Grand potential of free fermions on the ruby lattice with two types of bond at T = 1

The infinite ruby lattice has sites A to F in each cell (r₁,r₂). With a bare letter meaning cell 0, the bonds of type 1 are the translates of A–D(−1,0), A–E(0,−1), B–D, B–F(0,−1), C–E and C–F(−1,0); those of type 2 are the translates of A–B, A–C, B–C, D–E, D–F and E–F. Spinless fermions hop with the one-particle matrix h, whose elements are −2 on type 1 and −1 on type 2, at zero chemical potential. With Boltzmann's constant 1, bound W = −T ln 2 − Ω, where Ω is the grand potential per site.

Bounds are rounded outwards (lower ones down, upper ones up), and the gaps between them come from the printed numbers.

Over h's eigenvalues ε, Ω = ⟨ε⟩/2 − T⟨ln 2cosh(ε/2T)⟩. So W is the mean of g(x) = ln cosh((1/2)√x) over the spectrum of x = h². As a sum of T ln(1 + x/ν²) over Matsubara frequencies ν, g has derivatives of alternating sign. The largest absolute row sum of h is 6, so x ≤ 36.

Summing the squares in a row of hᵏ gives the diagonal of h²ᵏ.
h²: 2×2² + 2×1² = 10; h⁴: 10² + 4×4² + 4×2² + 2×1² = 182; h⁶: 2×34² + 2×23² + 16² + 4×8² + 13×4² + 2² = 4094.

For k = 0, 1, …, the moments mₖ = ⟨xᵏ⟩ begin 1, 10, 182, 4094, 102326, 2734830, 76791526, 2242365086. The means of (36 − x)xᵏ begin 26, 178, 2458, 45058, 948906, 21662354.

A Gauss, Radau or Lobatto rule replaces the spectrum by a few weighted nodes with the same moments up to order K, fixing none, one or both ends of x's range as nodes. The others are the roots of a polynomial that is orthogonal under the weight which vanishes at those ends. The rule integrates a Hermite interpolant of g, whose remainder has one sign, so rules with a node at 0 give lower bounds and the others upper bounds.
K = 1: Lobatto gives (13/18) g(0) + (5/18) g(36), so W ≥ 0.641.
   Gauss gives g(10), so W ≤ 0.930.
K = 2: Radau gives (41/91) g(0) + (50/91) g(91/5), so W ≥ 0.798.
   Radau gives (338/379) g(89/13) + (41/379) g(36) ≈ 0.6115 + 0.2498, so W ≤ 0.862.
K = 3: Lobatto gives 0.36416 g(0) + 0.58087 g(1229/89) + 0.054965 g(36) ≈ 0 + 0.6906 + 0.1269, so W ≥ 0.817.
   Gauss, from the roots of 41x² − 1137x + 3908, gives 0.6963 g(4.020) + 0.3037 g(23.71) ≈ 0.3034 + 0.5312, so W ≤ 0.835.
K = 4: Radau, from the roots of 977x² − 34769x + 232812, gives 0.2703 g(0) + 0.5334 g(8.944) + 0.1963 g(26.64) ≈ 0 + 0.4540 + 0.3716, so W ≥ 0.8256.
   Radau, from the roots of 1007x² − 22937x + 61830, gives 0.6128 g(3.124) + 0.358154 g(19.6534) + 0.029074 g(36) ≈ 0.21341 + 0.54986 + 0.06714, so W ≤ 0.8305.
K = 5: Lobatto, from the roots of 30915x² − 908636x + 4721681, gives 0.2178 g(0) + 0.501396 g(6.74380) + 0.261494 g(22.6476) + 0.0193465 g(36) ≈ 0 + 0.339523 + 0.443197 + 0.044677, so W ≥ 0.8273.
   Gauss, from the roots of 7867x³ − 368210x² + 4321779x − 8411068, gives 0.5291 g(2.419) + 0.35722 g(15.084) + 0.1137 g(29.30) ≈ 0.1461 + 0.4534 + 0.2294, so W ≤ 0.8289.
K = 6: Radau, from the roots of 2102767x³ − 117523042x² + 1835042783x − 6800618860, gives 0.1810 g(0) + 0.4722330 g(5.383026) + 0.2803641 g(19.17633) + 0.0664405 g(31.3304) ≈ 0 + 0.264756 + 0.423028 + 0.140138, so W ≥ 0.82792.
   Radau, from the roots of 2313473x³ − 88589678x² + 822406609x − 1264439012, gives 0.45546 g(1.9114) + 0.342009 g(11.4857) + 0.188195 g(24.8958) + 0.014332 g(36) ≈ 0.10112 + 0.35383 + 0.34034 + 0.03310, so W ≤ 0.82839.

Gaps are relative to the last row's midpoint, W ≈ 0.828, and some odd K are skipped.
K | W ≥ | W ≤ | gap/W
6 | 0.82792 | 0.82839 | 0.057%
7 | 0.82809 | 0.82825 | 0.019%
8 | 0.828173 | 0.828217 | 0.0053%
10 | 0.8281988 | 0.8282032 | 0.00053%
12 | 0.82820112 | 0.82820160 | 5.8×10⁻⁵%
These rules and 20 exact moments took 0.3 s. The high-temperature series begins 5/4 − 91/96 + 2047/1440 − 124253/46080 ≈ −0.9729, with growing terms from the second on. Over a range of T, K = 8 gives:
T | W ≥ | W ≤
4 | 0.298931 | 0.298932
2 | 0.537101 | 0.537102
1 | 0.828173 | 0.828217
1/2 | 1.0702 | 1.0723
1/4 | 1.218 | 1.230

The derivatives of ½√x tanh(√x/2T) and of √x alternate too. At K = 12, the first gives the energy −1.2349744 ≤ ⟨H − μN⟩ ≤ −1.2349685 per site, hence for the entropy s = (⟨H − μN⟩ − Ω)/T, 0.2863739 ≤ s ≤ 0.2863803. The second gives −1.3999 ≤ Ω ≤ −1.3915 at T = 0.